Density-matrix bounds for H₂CS and NO⁺ at infinite separation

A is triplet thioformaldehyde (H₂CS). The model geometry, chosen for the triplet, is Cs, with these bond lengths in Å: C–S 1.69; each C–H 1.10. Angles: H1–C–H2 119°, H1–C–S 119°. H_A is its Coulomb Hamiltonian in the natural orbitals of a ³A″ CASSCF(6,6)/cc-pVDZ solution (Cs labels), with 9 inner orbitals (8 a′, 1 a″) kept full. It is counted from the determinant with occupations |221100⟩, at −436.4879 hartree.
1 (a′): σ(C–H); H 1s 44%, C 2s 34%
2 (a″): σ(C–H); C 2p 56%, H 1s 40%
3 (a′): π*(C–S); C 2p 84%, S 3p 12%
4 (a″): S 3p
5 (a′): σ*(C–H); H 1s 53%, C 2s 32%
6 (a″): σ*(C–H); H 1s 55%, C 2p 41%

B is the nitrosonium ion (NO⁺). The bond length is set to 1.06 Å. H_B is its Coulomb Hamiltonian in the natural orbitals of a ¹A₁ CASSCF(4,4)/cc-pVDZ solution (C2v labels), with 5 inner orbitals (5 a₁) kept full. It is counted from the determinant with occupations |2200⟩, at −128.9247 hartree.
7 (b₁), 8 (b₂): π; O 2p 62%, N 2p 36%
9 (b₁), 10 (b₂): π*; N 2p 61%, O 2p 35%

E is the lowest energy, in millihartree (mEh), of H = H_A + H_B with 10 electrons, in any spin and shared in any way between these fixed orbitals. This finite model is defined by its integrals in double precision, and its lower bounds say nothing about the continuum. Does a lower bound for the whole equal the sum of those for the parts?

Energy bounds are rounded outwards (lower ones down, upper ones up). The gaps and percentages that follow come from the printed numbers.

⟨H⟩ is linear in the one- and two-electron density matrices (the moments), so its minimum under conditions that every state obeys is a lower bound, here certified in interval arithmetic. The minimizing moments are called the optimum. With annihilators a, occupations n = a†a and their total N, ⟨Y†Y⟩ ≥ 0 for any linear combination Y of monomials aa (D), a†a† (Q) or a†a (G). For aaa (T1) or a†aa (T2), the three-electron terms cancel in ⟨Y†Y + YY†⟩ ≥ 0. T2′ is ⟨Y†Y + CC†⟩ ≥ 0, where C is of type a†aa and Y adds single annihilators to it.

With 6 electrons, A's lowest triplet has the leading weights |221100⟩ 0.978, |111111⟩ 0.0073, |201102⟩ 0.0038, |021120⟩ 0.0033. With 4 electrons, B's lowest singlet has the leading weights |2200⟩ 0.936, |1111⟩ 0.025, |0220⟩ 0.018, |2002⟩ 0.018. H conserves N_A, the number of electrons on A, so each part can be bounded alone at each charge, by DQG from below and full CI from above.
N_A | charges | spins of the trial states | E_A in | E_B in | sum in
4 | H₂CS²⁺ + NO⁻ | 0, 1 | [977.2, 979.0] | [283.3, 283.4] | [1260.5, 1262.4]
5 | H₂CS⁺ + NO | 1/2, 1/2 | [273.8, 278.7] | [−235.3, −223.5] | [38.5, 55.2]
6 | H₂CS + NO⁺ | 1, 0 | [−43.000, −35.941] | [−114.818, −110.923] | [−157.818, −146.864]
7 | H₂CS⁻ + NO²⁺ | 1/2, 1/2 | [−16.0, −10.1] | [1059.3, 1073.0] | [1043.3, 1062.9]
8 | H₂CS²⁻ + NO³⁺ | 0, 1 | [389.6, 390.4] | [2818.1, 2818.2] | [3207.7, 3208.6]
By the same method, the other splits lie above 3734. So −157.818 ≤ E ≤ −146.864, and this model's lowest split is H₂CS + NO⁺. T1 and T2′ on each part raise the lower bound to −148.192. The trial energy of H₂CS⁺ + NO is 202.064 mEh higher. This transfer energy is not the real species', since the orbitals were optimized for H₂CS + NO⁺, and favour those charges. The correlation energy, −E, is thus 146.864 mEh.

Now bound all 10 orbitals together, with spin-averaged moments and only ⟨X(N − 10)⟩ = 0 for X = 1 or a†a. The integer cuts are ⟨(N_A − j)(N_A − j − 1)⟩ ≥ 0 for whole j, which hold since no integer lies between j and j + 1. Gaps are to the numerically exact trial energy, −146.864. The last four columns are rounded, uncertified moments of each optimum.
conditions | E ≥ | gap over correlation energy | seconds | ⟨N_A⟩ | its variance | ⟨H_A⟩ | ⟨H_B⟩
DQ | −4968 | 3283% | 0.09 | 6.000 | −12.000 | −2305.8 | −2662.1
DQ, and variance ≥ 0 | −870 | 492% | 0.09 | 5.861 | 0.000 | −477.9 | −391.4
DQG | −197.7 | 35% | 0.2 | 5.727 | 0.002 | 12.3 | −209.9
DQG+T1 | −157.83 | 7.5% | 0.5 | 5.906 | 0.012 | −16.5 | −141.3
DQG, plus T1 and T2′ on each part | −155.32 | 5.8% | 0.7 | 5.910 | 0.012 | −15.1 | −140.3
DQG+T1+T2′ | −149.39 | 1.7% | 3.4 | 5.978 | 0.002 | −31.3 | −118.1
DQG and integer cuts | −158.26 | 7.8% | 0.2 | 5.998 | 0.002 | −42.9 | −115.4
DQG+T1+T2′ and integer cuts | −148.192 | 0.90% | 3.6 | 6.000 | 0.000 | −36.0 | −112.2

DQ allows a negative variance, which G forbids with Y = N_A − 6.000. Variance ≥ 0 alone brings 86% of G's gain. DQG on the whole is 39.882 mEh (27% of the correlation energy) below DQG on the parts. Its occupations are 1.97, 1.96, 0.71, 1.04, 0.03, 0.03, 1.92, 1.92, 0.22, 0.22, against 1.98, 1.98, 1.00, 1.00, 0.02, 0.02, 1.93, 1.93, 0.07, 0.07 in Ψ, the product of the two trial states, each averaged over its spin. The optimum has a fractional charge with less variance than any state could have: ⟨(N_A − 5)(N_A − 6)⟩ = 0.002 − 0.727×0.273 = −0.196. The integer cuts close 78% of the DQG gap, where T1 and T2′ close 95%. The line through A's lower bounds at 5 and 6 electrons passes under those at every other charge, shown or not, so H_A ≥ 273.8 − 316.800(N_A − 5). At ⟨N_A⟩ − 5 = 0.7267 that asks for 43.5, and the optimum's 12.3 breaks it. The line through B's lower bounds at 4 and 5 electrons passes under those at every other charge, shown or not, so H_B ≥ −114.818 − 120.482(N_B − 4). At ⟨N_B⟩ − 4 = 0.2733 that asks for −147.8, and the optimum's −209.9 breaks it.

The DQG optimum violates T1 within one part, for example on orbitals 3 [A: π*(C–S)] and 4 [A: S 3p]. For Y = a₄↓a₄↑a₃↑ (braces are anticommutators), {Y†, Y} = n₃↑n₄↑n₄↓ + (1−n₃↑)(1−n₄↑)(1−n₄↓) = 1 − n₃↑ − n₄↑ − n₄↓ + n₃↑n₄↑ + n₃↑n₄↓ + n₄↑n₄↓ has the rounded mean 0.000 in Ψ, but −0.029 in that optimum. Adding this inequality gives E ≥ −194.6, closing 6.1% of the gap.

The DQG+T1 optimum violates T2 across the two parts, for example on orbitals 6 [A: σ*(C–H)], 7 [B: π], 8 [B: π], 9 [B: π*] and 10 [B: π*]. Take Y₁ = a†₆↓a₈↓a₈↑, Y₂ = a†₆↓a₇↓a₇↑, Y₃ = a†₆↓a₁₀↓a₁₀↑ and Y₄ = a†₆↓a₉↓a₉↑.
rounded mean of | Ψ | DQG+T1
{Y₁†, Y₁} = (1−n₆↓)n₈↑n₈↓ + n₆↓(1−n₈↑)(1−n₈↓) = n₆↓ − n₆↓n₈↑ − n₆↓n₈↓ + n₈↑n₈↓ | 0.9464 | 0.9450
{Y₂†, Y₂} = (1−n₆↓)n₇↑n₇↓ + n₆↓(1−n₇↑)(1−n₇↓) | 0.9464 | 0.9450
{Y₃†, Y₃} = (1−n₆↓)n₁₀↑n₁₀↓ + n₆↓(1−n₁₀↑)(1−n₁₀↓) | 0.0288 | 0.0248
{Y₄†, Y₄} = (1−n₆↓)n₉↑n₉↓ + n₆↓(1−n₉↑)(1−n₉↓) | 0.0288 | 0.0248
{Y₁†, Y₂} = [(1−n₆↓) + n₆↓]a†₈↑a†₈↓a₇↓a₇↑ = a†₈↑a†₈↓a₇↓a₇↑ | 0.0050 | 0.0079
{Y₁†, Y₃} = [(1−n₆↓) + n₆↓]a†₈↑a†₈↓a₁₀↓a₁₀↑ = a†₈↑a†₈↓a₁₀↓a₁₀↑ | −0.1366 | −0.1484
{Y₁†, Y₄} = [(1−n₆↓) + n₆↓]a†₈↑a†₈↓a₉↓a₉↑ = a†₈↑a†₈↓a₉↓a₉↑ | −0.0185 | −0.0241
{Y₂†, Y₃} = [(1−n₆↓) + n₆↓]a†₇↑a†₇↓a₁₀↓a₁₀↑ = a†₇↑a†₇↓a₁₀↓a₁₀↑ | −0.0185 | −0.0241
{Y₂†, Y₄} = [(1−n₆↓) + n₆↓]a†₇↑a†₇↓a₉↓a₉↑ = a†₇↑a†₇↓a₉↓a₉↑ | −0.1366 | −0.1484
{Y₃†, Y₄} = [(1−n₆↓) + n₆↓]a†₁₀↑a†₁₀↓a₉↓a₉↑ = a†₁₀↑a†₁₀↓a₉↓a₉↑ | 0.0050 | 0.0039
For Y = Y₁ + Y₂ + 5Y₃ + 5Y₄, the last column gives ⟨Y†Y + YY†⟩ = 0.9450 + 0.9450 + 25×0.0248 + 25×0.0248 + 2×0.0079 − 10×0.1484 − 10×0.0241 − 10×0.0241 − 10×0.1484 + 50×0.0039 = −0.1092, against 0.4908 in Ψ. Adding this 4×4 block gives E ≥ −157.80, closing 0.3% of the gap.

With the integer cuts, the DQG optimum violates T1 within one part, for example on orbitals 1 [A: σ(C–H)], 3 [A: π*(C–S)] and 5 [A: σ*(C–H)]. For Y = a₅↑a₃↑a₁↑, {Y†, Y} = n₁↑n₃↑n₅↑ + (1−n₁↑)(1−n₃↑)(1−n₅↑) = 1 − n₁↑ − n₃↑ − n₅↑ + n₁↑n₃↑ + n₁↑n₅↑ + n₃↑n₅↑ has the mean 0.003 in Ψ, but −0.003 in that optimum. Adding this inequality gives E ≥ −158.04, closing 1.9% of the gap.

With the integer cuts, the DQG optimum violates T2 within one part, for example on orbitals 2 [A: σ(C–H)], 4 [A: S 3p] and 6 [A: σ*(C–H)]. For Y = a†₄↓a₆↑a₂↑, {Y†, Y} = n₂↑(1−n₄↓)n₆↑ + (1−n₂↑)n₄↓(1−n₆↑) = n₄↓ − n₂↑n₄↓ + n₂↑n₆↑ − n₄↓n₆↑ has the mean 0.003 in Ψ, but −0.003 in that optimum. Adding this inequality gives E ≥ −158.22, closing 0.4% of the gap. Some tries that closed less are left out.